Ground-state bootstrap of a circuit of five Josephson junctions on four islands

Superconducting islands 1, 2, 3 and 4 and the ground, 0, are joined by the junctions 1–2, 1–4, 2–3 (area 2), 2–4 and 4–0. A junction of the default area, 1, has capacitance C and Josephson energy 0.5, in units of e²/2C. A further capacitance C joins each of 1–0, 2–0, 3–0 and 4–0. H = 4nᵀc⁻¹n + V, where c is the capacitance matrix in units of C, nⱼ = −i ∂/∂φⱼ counts Cooper pairs, with no cut-off, and
  V = −0.5 cos φ₄ − 0.5 cos(φ₁ − φ₄) − 0.5 cos(φ₁ − φ₂) − 0.5 cos(φ₂ − φ₄) − cos(φ₂ − φ₃).
Bound the ground energy E₀ on both sides.

Bounds, including derived ones, are rounded outwards (lower ones down, upper ones up). Gaps and growth factors come from the printed numbers.

Here c = [3, −1, 0, −1; −1, 5, −2, −1; 0, −2, 3, 0; −1, −1, 0, 4], so the charging energy is (82n₁² + 60n₁n₂ + 40n₁n₃ + 56n₁n₄ + 66n₂² + 88n₂n₃ + 48n₂n₄ + 92n₃² + 32n₃n₄ + 60n₄²)/47. The ground state is invariant under (φ₁, φ₂, φ₃, φ₄) → (−φ₁, −φ₂, −φ₃, −φ₄). For an angle θ, write i[H, θ] = 2κm with [θ, m] = i, and V′ = i[m, V]. The stationarity of m sin tθ is the recursion 2κt⟨m cos tθ m⟩ = ⟨V′ sin tθ⟩ − ½κt³⟨cos tθ⟩. For instance, at t = 1:
  θ = φ₁ − φ₄: κ = 86/47, m = (27n₁ + 3n₂ + 2n₃ − 16n₄)/43, V′ = (−16 sin φ₄ + 43 sin(φ₁ − φ₄) + 24 sin(φ₁ − φ₂) + 19 sin(φ₂ − φ₄) + 2 sin(φ₂ − φ₃))/86
    ⟨m cos θ m⟩ = (2021 + 752⟨cos φ₁⟩ − 7396⟨cos(φ₁ − φ₄)⟩ + 893⟨cos(φ₁ − φ₂)⟩ + 1128⟨cos(φ₂ − φ₄)⟩ − 752⟨cos(φ₁ − 2φ₄)⟩ − 2021⟨cos(2φ₁ − 2φ₄)⟩ − 1128⟨cos(2φ₁ − φ₂ − φ₄)⟩ − 893⟨cos(φ₁ + φ₂ − 2φ₄)⟩ − 94⟨cos(φ₁ + φ₂ − φ₃ − φ₄)⟩ + 94⟨cos(φ₁ − φ₂ + φ₃ − φ₄)⟩)/29584
  θ = φ₁ − φ₂: κ = 88/47, m = (13n₁ − 9n₂ − 6n₃ + n₄)/22, V′ = (sin φ₄ + 12 sin(φ₁ − φ₄) + 22 sin(φ₁ − φ₂) − 10 sin(φ₂ − φ₄) − 6 sin(φ₂ − φ₃))/44
    ⟨m cos θ m⟩ = (1034 + 470⟨cos(φ₁ − φ₄)⟩ + 282⟨cos(φ₁ − φ₃)⟩ − 3872⟨cos(φ₁ − φ₂)⟩ + 564⟨cos(φ₂ − φ₄)⟩ − 47⟨cos(φ₁ − φ₂ + φ₄)⟩ + 47⟨cos(φ₁ − φ₂ − φ₄)⟩ − 564⟨cos(2φ₁ − φ₂ − φ₄)⟩ − 1034⟨cos(2φ₁ − 2φ₂)⟩ − 282⟨cos(φ₁ − 2φ₂ + φ₃)⟩ − 470⟨cos(φ₁ − 2φ₂ + φ₄)⟩)/15488

For a real periodic F, H is the local energy ε = (H exp F)/exp F plus a positive form in the operators ∂ⱼ − ∂ⱼF. Take
  F = 0.25 cos φ₄ + 0.21 cos(φ₁ − φ₄) + 0.22 cos(φ₁ − φ₂) + 0.22 cos(φ₂ − φ₄) + 0.41 cos(φ₂ − φ₃)
  ∂₁F = −0.21 sin(φ₁ − φ₄) − 0.22 sin(φ₁ − φ₂)
  ∂₂F = 0.22 sin(φ₁ − φ₂) − 0.22 sin(φ₂ − φ₄) − 0.41 sin(φ₂ − φ₃)
  ∂₃F = 0.41 sin(φ₂ − φ₃)
  ∂₄F = −0.25 sin φ₄ + 0.21 sin(φ₁ − φ₄) + 0.22 sin(φ₂ − φ₄)
  ε = (−136720 − 16800 cos φ₁ − 19800 cos φ₂ − 85000 cos φ₄ − 73760 cos(φ₁ − φ₄) − 10824 cos(φ₁ − φ₃) − 58956 cos(φ₁ − φ₂) − 85576 cos(φ₂ − φ₄) − 183000 cos(φ₂ − φ₃) − 12628 cos(φ₃ − φ₄) + 18750 cos 2φ₄ + 16800 cos(φ₁ − 2φ₄) + 2200 cos(φ₁ − φ₂ + φ₄) − 2200 cos(φ₁ − φ₂ − φ₄) + 19800 cos(φ₂ − 2φ₄) + 8200 cos(φ₂ − φ₃ + φ₄) − 8200 cos(φ₂ − φ₃ − φ₄) + 18963 cos(2φ₁ − 2φ₄) + 22176 cos(2φ₁ − φ₂ − φ₄) + 21296 cos(2φ₁ − 2φ₂) + 17556 cos(φ₁ + φ₂ − 2φ₄) + 1722 cos(φ₁ + φ₂ − φ₃ − φ₄) − 1722 cos(φ₁ − φ₂ + φ₃ − φ₄) + 10824 cos(φ₁ − 2φ₂ + φ₃) + 19360 cos(φ₁ − 2φ₂ + φ₄) + 18876 cos(2φ₂ − 2φ₄) + 12628 cos(2φ₂ − φ₃ − φ₄) + 58835 cos(2φ₂ − 2φ₃))/470000
A sum of squares proves ε ≥ −1.11, so E₀ ≥ −1.11.

At level L, an operator O combines products of up to L of V's exponentials, and of up to L − 1 with one nⱼ. Every state has ⟨O†O⟩ ≥ 0, and the ground state is stationary and has ⟨O†[H, O]⟩ ≥ 0 too. The least and greatest ⟨H⟩ that they allow bound E₀, by exactly checked semidefinite duals. The gap is from the lower bound to the best trial energy, relative to the energy gained from V, −E₀ ≈ 0.642.

L | operators | lower, from ⟨O†O⟩ alone | lower | upper | gap | seconds
1 | 15 | −0.982 | −0.792 | none | 0.23 | 0.2
2 | 99 | −0.669 | −0.6454 | 0.779 | 0.0051 | 98

Trial states give E₀ ≤ −0.146 (a product state) and E₀ ≤ −0.6421 (all |nⱼ| ≤ 6). The bootstrap's upper bound can't pass about −0.32, the ground energy with n shifted by (0.5, 0, 0.5, 0.5), whose commutators are the same. With constraints left out at level 2:

restriction | lower | distance from the best trial energy grows by
no exponential multiplies an nⱼ | −0.669 | ×8.2
only multiples of one term's angle | −0.6521 | ×3.0
⟨O†[H, O]⟩ ≥ 0 only at level 1, stationarity kept | −0.665 | ×6.9

The constraints bound other means too. The last two columns are uncertified.

mean of | certified at level 2, with ⟨H⟩ ≤ the trial energy | an optimum of ⟨O†O⟩ ≥ 0 at level 1 | product state
cos(φ₁ − φ₂) | [0.322, 0.382] | 0.47 | 0.072
cos(φ₁ − φ₄) | [0.329, 0.392] | 0.48 | 0.10

With a flux phase of π on junction 2–4 instead, level 2 and a trial state put E₀ in [−0.5416, −0.5403], higher by at least 0.100. The harmonic approximation min V + ½Σω, with min V ≈ −3 and ω ≈ 0.789, 1.572, 1.769, 1.842, gives −0.014, which is provably too high.